The critical coupling of a well with an algebraic tail in two dimensions

(a) A particle in two dimensions has H = p² − λv, with ħ = 1, v = y²(1 − y) and y = 1/(1 + r²). Enclose the coupling λ₁ above which it has a negative level with angular momentum ℓ = 1.
(b) As in (a), with ℓ = 2.

Bounds are rounded outwards (lower ones down, upper ones up), and β is rounded up. Gaps and percentages come from the rounded numbers as printed.

(a) Writing ψ = re^(iθ)f(r) makes f a radial function in 4 dimensions, with ∇²f = f″ + 3f′/r and weight r³. Below, f, g, h and both sides of the rule for −∇² carry an unwritten factor y, which gives the zero-energy decay. Let G invert f ↦ −∇²f; here −∇² takes yⁿ to (4n + 4)[(n + 2)yⁿ⁺² − nyⁿ⁺¹]. Then 1/λ₁ is the top eigenvalue of the positive Birman–Schwinger operator K = Gv. The trace of K is ∫rv dr/2 = 1/8, so λ₁ ≥ 8.

For f > 0 and g = Kf, −∇²g = vf, so Barta's inequality and the Rayleigh quotient of g give inf f/g ≤ λ₁ ≤ ∫vfg/∫vg². Integrals use ∫yⁿ⁺¹/∫yⁿ = n/(n + 2) with that factor squared and the weight, in units of ∫y².

With f = 1, vf = y² − y³ and g = (1/24)h, where h = 2 − y.
  (2 − y)(f/g − 12) = 12y ≥ 0
  ∫vfh = 2 − 3/2 + 3/10 = 4/5
  ∫vh² = 4 − 4 + 3/2 − 1/5 = 13/10
So λ₁ ≥ 12 and λ₁ ≤ 24·(4/5)/(13/10) = 192/13 < 14.76924.

With f = 2 − y, vf = 2y² − 3y³ + y⁴ and g = (1/48)h, where h = 7 − 5y + y².
  (7 − 5y + y²)(f/g − 96/7) = 144y/7 − 96y²/7 = y(144/7 − 96y/7) ≥ 0
  ∫vfh = 14 − 31/2 + 36/5 − 8/5 + 1/7 = 297/70
  ∫vh² = 49 − 119/2 + 327/10 − 49/5 + 11/7 − 3/28 = 1941/140
So λ₁ ≥ 96/7 > 13.71428 and λ₁ ≤ 48·(297/70)/(1941/140) = 9504/647 < 14.68934.

With f = 7 − 5y + y², vf = 7y² − 12y³ + 6y⁴ − y⁵ and g = (1/80)h, where h = 39 − 31y + 9y² − y³.
  (3 − y)(13 − 6y + y²)(f/g − 560/39) = 1760y/39 − 640y²/13 + 560y³/39 = (560/39)y(y − 12/7)² + 800y/273 ≥ 0
  ∫vfh = 273 − 685/2 + 2007/10 − 68 + 97/7 − 45/28 + 1/12 = 1133/15
  ∫vh² = 1521 − 3939/2 + 12243/10 − 2299/5 + 779/7 − 69/4 + 19/12 − 1/15 = 43213/105
So λ₁ ≥ 560/39 > 14.35897 and λ₁ ≤ 80·(1133/15)/(43213/105) < 14.68262.

By the trace, K's other eigenvalues are at most 1/8 − 43213/634480 ≤ 0.057 = β. This f has ∫vf² = 49 − 119/2 + 327/10 − 49/5 + 11/7 − 3/28 = 1941/140, and Temple's inequality for K gives λ₁ ≥ (∫vfg − β∫vf²)/(∫vg² − β∫vfg) = (1133/1200 − 0.057·(1941/140))/(43213/672000 − 0.057·(1133/1200)) > 14.67475.

So 14.67475 ≤ λ₁ ≤ 14.68262, a gap of 0.054% of λ₁ itself. Numerically (uncertified) λ₁ ≈ 14.681971. On the same scale the lower bounds 8.00000, 12.00000, 13.71428, 14.35897 and 14.67475 miss it by 46%, 18%, 6.6%, 2.2% and 0.049%, and the upper bounds 14.76924, 14.68934 and 14.68262 by 0.59%, 0.050% and 0.0044%.

(b) Writing ψ = r²e^(2iθ)f(r) makes f a radial function in 6 dimensions, with ∇²f = f″ + 5f′/r and weight r⁵. Below, f, g, h and both sides of the rule for −∇² carry an unwritten factor y², which gives the zero-energy decay. Let G invert f ↦ −∇²f; here −∇² takes yⁿ to (4n + 8)[(n + 3)yⁿ⁺² − nyⁿ⁺¹]. The trace of K is ∫rv dr/4 = 1/16, so λ₁ ≥ 16.

Integrals use ∫yⁿ⁺¹/∫yⁿ = (n + 1)/(n + 4) with that factor squared and the weight, in units of ∫y².

With f = 1, vf = y² − y³ and g = (1/96)h, where h = 3 − 2y.
  (3 − 2y)(f/g − 32) = 64y ≥ 0
  ∫vfh = 3 − 5/2 + 4/7 = 15/14
  ∫vh² = 9 − 21/2 + 32/7 − 5/7 = 33/14
So λ₁ ≥ 32 and λ₁ ≤ 96·(15/14)/(33/14) = 480/11 < 43.637.

With f = 3 − 2y, vf = 3y² − 5y³ + 2y⁴ and g = (1/160)h, where h = 13 − 14y + 4y².
  (13 − 14y + 4y²)(f/g − 295/8) = 5/8 + 785y/4 − 295y²/2 = y(785/4 − 295y/2) + 5/8 ≥ 0
  ∫vfh = 39 − 107/2 + 216/7 − 60/7 + 20/21 = 367/42
  ∫vh² = 169 − 533/2 + 1328/7 − 515/7 + 320/21 − 4/3 = 1367/42
So λ₁ ≥ 295/8 = 36.875 and λ₁ ≤ 160·(367/42)/(1367/42) = 58720/1367 < 42.956.

With f = 13 − 14y + 4y², vf = 13y² − 27y³ + 18y⁴ − 4y⁵ and g = (1/480)h, where h = 157 − 206y + 96y² − 16y³.
  (157 − 206y + 96y² − 16y³)(f/g − 317/8) = 151/8 + 5771y/4 − 1884y² + 634y³ = y(1 − y)(1250 − 634y) + 771y/4 + 151/8 ≥ 0
  ∫vfh = 2041 − 6917/2 + 19272/7 − 8920/7 + 7460/21 − 56 + 128/33 = 56129/154
  ∫vh² = 24649 − 89333/2 + 274528/7 − 146445/7 + 50320/7 − 4720/3 + 6656/33 − 128/11 = 629147/154
So λ₁ ≥ 317/8 = 39.625 and λ₁ ≤ 480·(56129/154)/(629147/154) < 42.823.

So 39.625 ≤ λ₁ ≤ 42.823, a gap of 7.5% of λ₁ itself. Numerically (uncertified) λ₁ ≈ 42.7883. On the same scale the lower bounds 16.000, 32.000, 36.875 and 39.625 miss it by 63%, 25%, 14% and 7.4%, and the upper bounds 43.637, 42.956 and 42.823 by 2.0%, 0.39% and 0.081%.